Cutting a C₂₁H₁₅ cation with four hexagons into fragments: lower bounds in the Hubbard model

The neutral parent is C₂₁H₁₅, with the SMILES [CH2]c1ccc2c(ccc3ccc(-c4ccccc4)cc32)c1. Its 21 carbons, numbered in that order, have one π orbital each, and the 24 bonds are 1–2–…–18, 19–20, 2–21, 5–20, 6–21, 9–20, 12–19 and 13–18. The Hamiltonian is H = −t Σ hᵢⱼ + U Σ nᵢ↑nᵢ↓, where hᵢⱼ = Σσ (c†ᵢσ cⱼσ + h.c.) hops along a bond. Here t = 1 and U = 3, so energies are in units of t.

We bound E₀, the lowest energy of this finite lattice model with 20 π electrons, using interacting pieces of at most six atoms.

Bounds are rounded outwards (lower ones down, upper ones up, after a tiny safety margin that can shift even round values), unless marked “about”. Gaps and percentages come from the printed numbers.

From above, the best determinant found, with Sᶻ = 1, gives −14.731 and a matrix-product state of bond dimension 300 gives E₀ ≤ −17.187, with a hopping energy of −25.5. For a lower bound, put xᵢ = nᵢ − 1 and qᵢ = xᵢ²/2. Since Σxᵢ = −1, the on-site terms equal 3Σqᵢ − 1.5, and any multiple μ(Σxᵢ + 1) can be subtracted. If H is cut into pieces, E₀ is at least the sum of their lowest eigenvalues, each taken over all electron numbers N and spins S (Anderson's bound).

Start with the bonds. Each term is shared equally among those of the 24 pieces that contain it. Here μ = −2.4, which leaves a constant of 0.9. Like pieces share a row.

piece | how many | N, S | energy ≥
−h₁₂ + 3q₁ + q₂ + 2.4x₁ + 0.8x₂ | 1 | 1, 1/2 | −1.645
−h₂₃ + q₂ + 1.5q₃ + 0.8x₂ + 1.2x₃ | 12 | 2, 0 | −1.492
−h₃₄ + 1.5(q₃ + q₄) + 1.2(x₃ + x₄) | 7 | 1, 1/2 | −1.451
−h₅₆ + q₅ + q₆ + 0.8(x₅ + x₆) | 4 | 2, 0 | −1.562

So E₀ ≥ 0.9 − 1.645 − 12×1.492 − 7×1.451 − 4×1.562 = −35.054. The pieces' ground states disagree: ⟨q₃⟩ is 0.181 in {2, 3} but 0.250 in {3, 4} (the symmetry-averaged trial state has 0.147). Moving a little of a term to the piece where it contributes the higher energy raises the sum.

The next table tunes the shares, then adds a free-electron piece that spans the whole graph (its minimum is −Σ|one-electron levels|), and then lets overlapping pieces trade terms Sᵢ·Sⱼ, xᵢxⱼ and longer hops that cancel in the sum. Each entry has its own tuned μ. A piece that lies inside a larger one is dropped. A linking piece is a bond that those rings miss, with its neighbours if that makes at most six.

pieces | how many | atoms in each | equal | tuned | free piece | trades | gap/hopping energy | seconds
bonds | 24 | 2 | −34.60 | −34.33 | −25.19 | −25.19 | 31% | 5.1
stars (an atom and its neighbours) | 20 | 3–4 | −21.97 | −20.29 | −20.28 | −20.04 | 11% | 8.4
connected triples | 34 | 3 | −24.20 | −23.03 | −21.84 | −21.49 | 17% | 14
hexagons with linking pieces | 6 | 4–6 | −20.64 | −20.02 | −19.56 | −19.27 | 8.2% | 28
connected sets of four | 54 | 4 | −23.99 | −19.88 | −19.88 | −19.24 | 8.1% | 100
bonds with all their neighbours | 23 | 4–6 | −21.73 | −19.48 | −19.48 | −18.65 | 5.7% | 96

For the bonds with all their neighbours, the three steps remove 50%, 0% and 18% of the equal shares' gap. Without the free piece, the tuned bonds do worse than simply dropping U, which gives about −28.57.

Here is a whole certificate on the hexagons with linking pieces, with the shares from the column “free piece” rounded. Here μ = −0.85, which leaves a constant of −0.65. A piece's slack is its mean in the trial state less its bound.

piece | copies | N, S | energy ≥ | slack
−h₁₂ − 0.55(h₂₃ + h₂,₂₁) + 3q₁ + 2.4q₂ + 0.35q₃ + 0.45q₂₁ + 0.85x₁ + 0.5x₂ + 0.1x₃ + 0.15x₂₁ | 1 | 4, 1 | −1.563 | 0.093
−0.4(h₂₃ + h₂,₂₁) − 0.9h₃₄ − 0.75h₄₅ − 0.35h₅₆ − 0.6h₆,₂₁ + 0.6q₂ + 2.65q₃ + 3q₄ + 2q₅ + 1.65q₆ + 2.55q₂₁ + 0.35(x₂ + x₆) + 0.75x₃ + 0.8x₄ + 0.4x₅ + 0.7x₂₁ | 1 | 5, 1/2 | −2.323 | 0.407
−0.25h₅₆ − 0.3(h₅,₂₀ + h₉,₂₀) − 0.6h₆₇ − 0.95h₇₈ − 0.75h₈₉ + q₅ + 1.35q₆ + 3(q₇ + q₈) + 1.4q₉ + 1.25q₂₀ + 0.4(x₅ + x₂₀) + 0.5(x₆ + x₉) + 0.85(x₇ + x₈) | 1 | 5, 1/2 | −2.185 | 0.481
−0.8h₉,₁₀ − 0.35h₉,₂₀ − 0.95h₁₀,₁₁ − 0.5(h₁₁,₁₂ + h₁₉,₂₀) − 0.45h₁₂,₁₉ + 1.6q₉ + 3q₁₀ + 2.6q₁₁ + 0.75q₁₂ + 2.45q₁₉ + 1.75q₂₀ + 0.35x₉ + 0.8x₁₀ + 0.7x₁₁ + 0.4(x₁₂ + x₂₀) + 0.65x₁₉ | 1 | 6, 0 | −2.495 | 0.378
−0.45(h₁₁,₁₂ + h₁₂,₁₉) − 0.95h₁₂,₁₃ − 0.4(h₁₃,₁₄ + h₁₃,₁₈) + 0.4q₁₁ + 2.25q₁₂ + 2.1q₁₃ + 0.25(q₁₄ + q₁₈) + 0.55q₁₉ + 0.15(x₁₁ + x₁₉) + 0.4x₁₂ + 0.3x₁₃ + 0.05(x₁₄ + x₁₈) | 1 | 5, 1/2 | −1.964 | 0.344
−0.6(h₁₃,₁₄ + h₁₃,₁₈) − (h₁₄,₁₅ + h₁₅,₁₆ + h₁₆,₁₇ + h₁₇,₁₈) + 0.9q₁₃ + 2.75(q₁₄ + q₁₈) + 3(q₁₅ + q₁₆ + q₁₇) + 0.55x₁₃ + 0.8(x₁₄ + x₁₈) + 0.85(x₁₅ + x₁₆ + x₁₇) | 1 | 6, 0 | −3.901 | 0.110
−0.05(h₂₃ + h₂,₂₁ + h₇₈ + h₁₀,₁₁ + h₁₁,₁₂ + h₁₂,₁₃) − 0.1(h₃₄ + h₁₂,₁₉) − 0.25(h₄₅ + h₈₉) − 0.4(h₅₆ + h₆₇ + h₆,₂₁) − 0.7h₅,₂₀ − 0.2h₉,₁₀ − 0.35h₉,₂₀ − 0.5h₁₉,₂₀ + 0.05(x₄ + x₅ + x₁₀ + x₁₂ + x₁₉ + x₂₀) | 1 | free | −4.571 | 0.650

So E₀ ≥ −0.65 − 1.563 − 2.323 − 2.185 − 2.495 − 1.964 − 3.901 − 4.571 = −19.652. The slacks add up to 2.463, which is this certificate's gap up to rounding, and 26% of that lies in the free piece. The best entry in the table of all the cuts gives −18.65 ≤ E₀ ≤ −17.187.